The Ising ferromagnet in a field on a three-dimensional net with coordination 3, 5 and 6, from its Lee–Yang zeros

The infinite net has sites A, B, C and D in each cell (r₁,r₂,r₃). The bonds are A–A(1,0,0), A–B, A–B(0,−1,0), A–D, A–D(0,0,−1), B–B(1,0,0), B–C, C–D, C–D(0,1,0), D–D(1,0,0) and their translates, where a bare letter means cell 0. Relative to all spins up, each bond of unlike spins has weight u = e^(−2βJ) = 2/3, and each down spin z = e^(−2βh) = 1/2. Bound p = lim (ln Z)/N per site.

Bounds, including that on the zeros' angle, are rounded outwards (lower ones down, upper ones up). Gaps come from the printed numbers.

By Lee and Yang all zeros lie at z = e^(iθ), so p is the mean of g(x) = ½ ln(1/4 + (1/2)x) over x = 2 − 2cos θ in [0, 4], and g's derivatives alternate in sign. The cluster expansion p = Σ bₖzᵏ gives cₖ = ⟨cos kθ⟩ = −k bₖ, and then ⟨x⟩ = 2 − 2c₁, ⟨x²⟩ = 6 − 8c₁ + 2c₂, and so on.

A cell has one site of coordination 3, one site of coordination 5 and two sites of coordination 6, ten bonds, no triangles and six four-rings. Expanding the density of down spins on Weitz's tree of self-avoiding walks gives, per cell of four sites:
4b₁ = u³ + u⁵ + 2u⁶, so c₁ = −110/729
4b₂ = (1/2)u⁶ + 2u⁷ + (5/2)u¹⁰ − 2u¹¹ − 5u¹², so c₂ ≈ −0.07132
4b₃ = u⁸ + (4/3)u⁹ + 6u¹¹ − 12u¹³ + 4u¹⁴ − (17/3)u¹⁵ − 25u¹⁶ + 11u¹⁷ + (62/3)u¹⁸, so c₃ ≈ −0.05194
4b₄ = u¹⁰ + (41/4)u¹² + 8u¹³ − 25u¹⁴ + 20u¹⁵ + 12u¹⁶ − 112u¹⁷ + 5u¹⁸ + 68u¹⁹ − (347/4)u²⁰ + 88u²¹ + 187u²² − 72u²³ − (209/2)u²⁴, so c₄ ≈ −0.04006
4b₅ = 8u¹³ + 11u¹⁴ − (104/5)u¹⁵ + 65u¹⁶ + 59u¹⁷ − 301u¹⁸ + 6u¹⁹ + 274u²⁰ − 665u²¹ + 45u²² + 1183u²³ − 309u²⁴ − (654/5)u²⁵ + 991u²⁶ − 944u²⁷ − 1366u²⁸ + 505u²⁹ + (2952/5)u³⁰, so c₅ ≈ −0.03335
The next cₖ are about −0.0296, −0.0260, −0.0231.

For k = 0, 1, …, the moments mₖ = ⟨xᵏ⟩ begin 1, 1678/729, 3754358/531441, then about 23.7748, 83.6567, 302.197. The means of (4 − x)xᵏ begin 1238/729, 1138690/531441, then about 4.48319, 11.4423, 32.4296. These means, and the rules and series below, use the unrounded cₖ.

A Gauss, Radau or Lobatto rule replaces the spectrum by a few weighted nodes with the same moments up to order K, fixing none, one or both ends of x's range as nodes. The others are the roots of a polynomial that is orthogonal under the weight which vanishes at those ends. The rule integrates a Hermite interpolant of g, whose remainder has one sign, so rules with a node at 0 give lower bounds and the others upper bounds.
K = 1: Lobatto gives (619/1458) g(0) + (839/1458) g(4) ≈ −0.294 + 0.233, so p ≥ −0.061.
   Gauss gives g(1678/729), so p ≤ 0.169.
K = 2: Radau gives 0.2500 g(0) + 0.7500 g(3.069) ≈ −0.1733 + 0.2172, so p ≥ 0.043.
   Radau gives 0.6202 g(1.262) + 0.3798 g(4) ≈ −0.039 + 0.154, so p ≤ 0.115.
K = 3: Lobatto gives 0.1685 g(0) + 0.53681 g(2.092) + 0.29465 g(4) ≈ −0.117 + 0.070 + 0.119, so p ≥ 0.072.
   Gauss, from the roots of x² − 4.2540x + 2.7274, gives 0.4348 g(0.7866) + 0.5652 g(3.467) ≈ −0.096 + 0.194, so p ≤ 0.098.
K = 4: Radau, from the roots of x² − 5.10719x + 5.34583, gives 0.12246 g(0) + 0.410675 g(1.46961) + 0.46686 g(3.6376) ≈ −0.08488 − 0.00314 + 0.16970, so p ≥ 0.0816.
   Radau, from the roots of x² − 3.2508x + 1.4616, gives 0.3275 g(0.5390) + 0.4385 g(2.712) + 0.2340 g(4) ≈ −0.1072 + 0.1039 + 0.0949, so p ≤ 0.0916.

Gaps are relative to the last row's midpoint, p ≈ 0.0875.
K | p ≥ | p ≤ | gap/p
5 | 0.0851 | 0.0892 | 4.7%
6 | 0.0864 | 0.0882 | 2.1%
7 | 0.08706 | 0.08779 | 0.83%
8 | 0.08729 | 0.08762 | 0.38%
These rules and 8 exact moments took 3 s. Up to K = 1 the lower rules don't beat the trivial p ≥ 0. The cluster expansion begins with about 0.07545 + 0.008915 + 0.002164 + 0.0006259 ≈ 0.08715. Over a range of z, until the bounds grow wide, K = 8 gives:
z | p ≥ | p ≤
1/10 | 0.015464 | 0.015465
1/4 | 0.040269 | 0.040270
1/2 | 0.08729 | 0.08762
3/4 | 0.1408 | 0.1507

The magnetization is M = ⟨(3/4)/(1/4 + (1/2)x)⟩. That function's derivatives have the opposite signs, so the K = 8 rules swap sides and give 0.7894 ≤ M ≤ 0.7950. The lowest node of the upper rule for p, x = 0.200, proves that zeros come within 0.452 radians of z = 1.